An electron in an orthorhombic nanocrystal with 16 facets

In nm, the crystal is cut out by x ≤ 4, y ≤ 4, x + z ≤ 8 and x + y + z ≤ 10, with their images under all sign changes. Bound the lowest eigenvalue λ of the continuum −∇² with hard walls, and the confinement energy 38.1λ/m meV for an effective mass of m = 0.25 electron masses.

Bounds are rounded outwards (lower ones down, upper ones up). Gaps, percentages and energies in meV come from the printed bounds.

facet | copies | corners | area | distance from (0, 0, 0) | copies×area/distance
x = 4 | 2 | (4, −4, −2), (4, −2, −4), (4, 2, −4), (4, 4, −2), (4, 4, 2), (4, 2, 4), (4, −2, 4), (4, −4, 2) | 56 | 4 | 28
y = 4 | 2 | (−4, 4, −2), (−4, 4, 2), (0, 4, 6), (4, 4, 2), (4, 4, −2), (0, 4, −6) | 64 | 4 | 32
x + z = 8 | 4 | (4, −2, 4), (4, 2, 4), (0, 2, 8), (0, −2, 8) | 16√2 | 4√2 | 16
x + y + z = 10 | 8 | (4, 2, 4), (4, 4, 2), (0, 4, 6), (0, 2, 8) | 8√3 | 10√3/3 | 96/5

The volume is 448/3 + 512/3 + 512/3 + 640/3 = 704, and a ball of that volume has a lower level (Faber–Krahn), so λ ≥ 0.3240. A trial state that is constant on scaled copies of the surface gives λ ≤ π²Σ(area/distance)/(3×volume) ≈ π²×95.200/(3×704.00), at most 0.4449.

The section at height z or −z has the area S = 64 for 0 ≤ z ≤ 2, 56 + 8z − 2z² for 2 ≤ z ≤ 4, 120 − 16z for 4 ≤ z ≤ 6 and 192 − 40z + 2z² for 6 ≤ z ≤ 8. By Faber–Krahn in the plane it costs at least V = (2.4048255…)²π/S, so the lowest level of −f″ + Vf is a lower bound. With each slab's least V, integrate −f″ + Vf = 0.343f downwards from f(8) = 0:

down to z | largest S | V ≥ | −f′/f
7.5 | 4.500 | 4.03 | 2.58
7 | 10.00 | 1.81 | 1.50
6.5 | 16.50 | 1.10 | 1.09
6 | 24.00 | 0.757 | 0.845
5.5 | 32.00 | 0.567 | 0.675
5 | 40.00 | 0.454 | 0.547
4.5 | 48.00 | 0.378 | 0.443
4 | 56.00 | 0.324 | 0.355
3.5 | 59.50 | 0.305 | 0.285
3 | 62.00 | 0.293 | 0.228
2.5 | 63.50 | 0.286 | 0.178
2 | 64.00 | 0.283 | 0.136
1.5 | 64.00 | 0.283 | 0.099
1 | 64.00 | 0.283 | 0.066
0.5 | 64.00 | 0.283 | 0.034
0 | 64.00 | 0.283 | 0.0043

With no node and f still growing at the middle, λ ≥ 0.343. Among states even under x → −x, y → −y and z → −z, Liu's Crouzeix–Raviart bound (11666 faces) puts the first two levels above 0.359 and 0.79. Given the second, Lehmann–Goerisch turns each Ritz upper bound into a lower one, here with polynomials on 70 tetrahedra:

degree | functions | lower | upper | gap/upper | time
2 | 92 | 0.3758 | 0.3844 | 2.2% | 20 ms
3 | 310 | 0.37968 | 0.38001 | 0.087% | 50 ms
4 | 736 | 0.379819 | 0.379883 | 0.017% | 0.1 s
6 | 2492 | 0.3798496 | 0.3798585 | 0.0023% | 0.7 s

With 0.3798496 ≤ λ ≤ 0.3798585, the energy is 57.8890 to 57.8905 meV, of which Faber–Krahn proves 85% and the slices 90%. The lowest level that is odd under x → −x lies in [0.86239, 0.86279], by the same method, so it is 73.537 to 73.601 meV higher. The lowest level that is odd under y → −y lies in [0.85141, 0.85169], by the same method, so it is 71.864 to 71.909 meV higher. The lowest level that is odd under z → −z lies in [0.58395, 0.58414], by the same method, so it is 31.103 to 31.134 meV higher.